SU(2) electrons at fillings 1/3, 9/10 and 5/3 of the lowest Landau level, with Yukawa repulsion

Electrons with two degenerate flavours on the infinite plane are confined to the lowest Landau level, with ν particles per flux quantum. Lengths are in magnetic lengths ℓ, and energies in e²/ℓ. The pair potential is v(r) = exp(−0.4r)/r, with transform v̂(k) = 2π/√(k² + 0.16). We bound ε, the least interaction energy per particle less the uniform mean field, over all flavour states, in this projected model.

Bounds are rounded outwards: lower ones and their terms down, and upper ones (the trial states' energies) up. Gaps and percentages come from the printed numbers.

The guiding centres Rⱼ have a structure factor s = ⟨|Σⱼ exp(ik·Rⱼ)|²⟩/N ≥ 0, averaged over angles and without the mean density's peak. Write x = k² and [f] = ∫s f exp(−x/2) dx. A particle has on average aₘ = 2ν − 2(−1)ᵐ + [Lₘ] ≥ 0 partners of relative angular momentum m, with Laguerre's Lₘ(x). Swapping a pair's flavours gives −(−1)ᵐ, so the SU(2) generators' structure factor, also nonnegative, has moments [Lₘ]′ = 3 − (3/2)aₘ for even m and −3 + (1/2)aₘ for odd m. Pairs of holes can't be negative in number either, so aₘ ≥ 12 − 12/ν for odd m and 4 − 4/ν for even m. With U = v̂/(4π), ε = ε₀ + [U]/2, where ε₀ = −½∫U exp(−x/2) dx = −0.46784, rounded down. Since s ≥ 0, any W ≤ U has [W] ≤ [U], and any Y ≥ 0 has [Y] ≥ 0. A certificate is a W whose moment the constraints bound from below. Interval arithmetic proves each inequality for all x > 0.

ν = 1/3.
W = 0.37L₀ + 0.05L₁ = 0.42 − 0.05x ≤ U

x | 0.5 | 1 | 2 | 3 | 4 | 7 | 10 | 15
U | 0.6155 | 0.4642 | 0.3402 | 0.2813 | 0.2451 | 0.1869 | 0.1569 | 0.1284
W | 0.3950 | 0.3700 | 0.3200 | 0.2700 | 0.2200 | 0.0700 | −0.0800 | −0.3300

So [W] = 0.64 − 0.84ν + 0.37a₀ + 0.05a₁, and ε ≥ −0.46784 + 0.18000 = −0.28784.

ν = 9/10.
W = 0.19865L₀ − 0.0002L₁ − 0.0015L₂ + 0.00005L₃ = 0.197 + 0.00305x − 0.00135x²/2 − 0.00005x³/6 ≤ U
Y = 0.0007L₀ − 0.0004L₁ + 0.001L₂ − 0.0001L₃ = 0.0012 − 0.0013x + 0.0007x²/2 + 0.0001x³/6 ≥ 0

x | 0.5 | 1 | 1.6 | 4 | 8.5 | 15
U | 0.6155 | 0.4642 | 0.3769 | 0.2451 | 0.1699 | 0.1284
W | 0.1984 | 0.1994 | 0.2001 | 0.1979 | 0.1690 | 0.0628
Y | 0.0006 | 0.0003 | 0.0001 | 0.0027 | 0.0257 | 0.1167

So [W] − [Y]′ = 0.388 − 0.394ν + 0.1997a₀ + 0.0001a₃, and ε ≥ −0.46784 + 0.01670 = −0.45114.

ν = 5/3.
W = 0.371L₀ + 0.045L₁ = 0.416 − 0.045x ≤ U

x | 0.5 | 1 | 2 | 3 | 4 | 7 | 10 | 15
U | 0.6155 | 0.4642 | 0.3402 | 0.2813 | 0.2451 | 0.1869 | 0.1569 | 0.1284
W | 0.3935 | 0.3710 | 0.3260 | 0.2810 | 0.2360 | 0.1010 | −0.0340 | −0.2590

So [W] ≥ 0.07493 + 0.371(a₀ − 8/5) + 0.045(a₁ − 24/5), and ε ≥ −0.46784 + 0.03746 = −0.43038.

Upper bounds come from Hartree–Fock states with full flavours and one partly filled. Uniform occupation f of a flavour gives its particles fε₀. One crystal with nearly the same aₘ as another is left out.

State | ν = 1/3 | ν = 9/10 | ν = 5/3
uniform occupation | −0.1559 | −0.4210 | −0.4054
stripes | −0.2265 (period 4.2) | −0.4264 (period 6.1) | −0.4195 (period 4.2)
triangular Wigner crystal | −0.2443 | −0.4280 (of holes) | −0.4231 (of holes)
triangular crystal of 2-particle bubbles | −0.2125 | – | −0.4167 (of holes)

Optimized lower bounds follow, first from the pair constraints up to a given m, and last with one group of them left out.

Constraints | ν = 1/3 | ν = 9/10 | ν = 5/3 | Time
s ≥ 0 alone | −0.4679 | −0.4679 | −0.4679 | –
m ≤ 1 | −0.2804 | −0.4567 | −0.4304 | 0.04 s
m ≤ 3 | −0.2713 | −0.4509 | −0.4286 | 0.05 s
m ≤ 5 | −0.2713 | −0.4507 | −0.4286 | 0.06 s
m ≤ 7 | −0.2713 | −0.4504 | −0.4286 | 0.09 s
m ≤ 11 | −0.2710 | −0.4501 | −0.4285 | 0.2 s
m ≤ 15 | −0.2710 | −0.4501 | −0.4285 | 0.3 s
m ≤ 19 | −0.2710 | −0.4501 | −0.4285 | 0.3 s
m ≤ 19 without aₘ ≥ 0 | −0.4679 | −0.4679 | −0.4285 | –
m ≤ 19 without the flavour channel | −0.2710 | −0.4507 | −0.4285 | –
m ≤ 19 without hole pairs | – | – | −0.4679 | –

With gaps relative to the best trial energy:
At ν = 1/3, −0.2710 ≤ ε ≤ −0.2443 (11%); at maximal polarization, the pair constraints of the one partly filled flavour give ε ≥ −0.2701.
At ν = 9/10, −0.4501 ≤ ε ≤ −0.4280 (5.2%); at maximal polarization, the pair constraints of the one partly filled flavour give ε ≥ −0.4283.
At ν = 5/3, −0.4285 ≤ ε ≤ −0.4231 (1.3%); at maximal polarization, the pair constraints of the one partly filled flavour give ε ≥ −0.4283.

The first amplitudes at the relaxations' optima are uncertified, and 0 means under 0.0005.

m | 0 | 1 | 2 | 3 | 4 | 5 | 6 | 7
pseudopotential Vₘ | 0.594 | 0.192 | 0.107 | 0.0704 | 0.0501 | 0.0376 | 0.0292 | 0.0232
ν = 1/3: aₘ with pair constraints | 0 | 0 | 0 | 0 | 0.49 | 5.36 | 0.12 | 0
in the best trial state | 0 | 0.28 | 0 | 1.40 | 0 | 2.08 | 0 | 1.52
ν = 9/10: aₘ with pair constraints | 0 | 2.43 | 3.19 | 0.47 | 0.62 | 3.08 | 0.78 | 5.50
in the best trial state | 0 | 3.56 | 0 | 3.56 | 0 | 3.56 | 0 | 3.56
ν = 5/3: aₘ with pair constraints | 1.60 | 4.80 | 1.60 | 4.80 | 1.70 | 5.87 | 1.62 | 4.80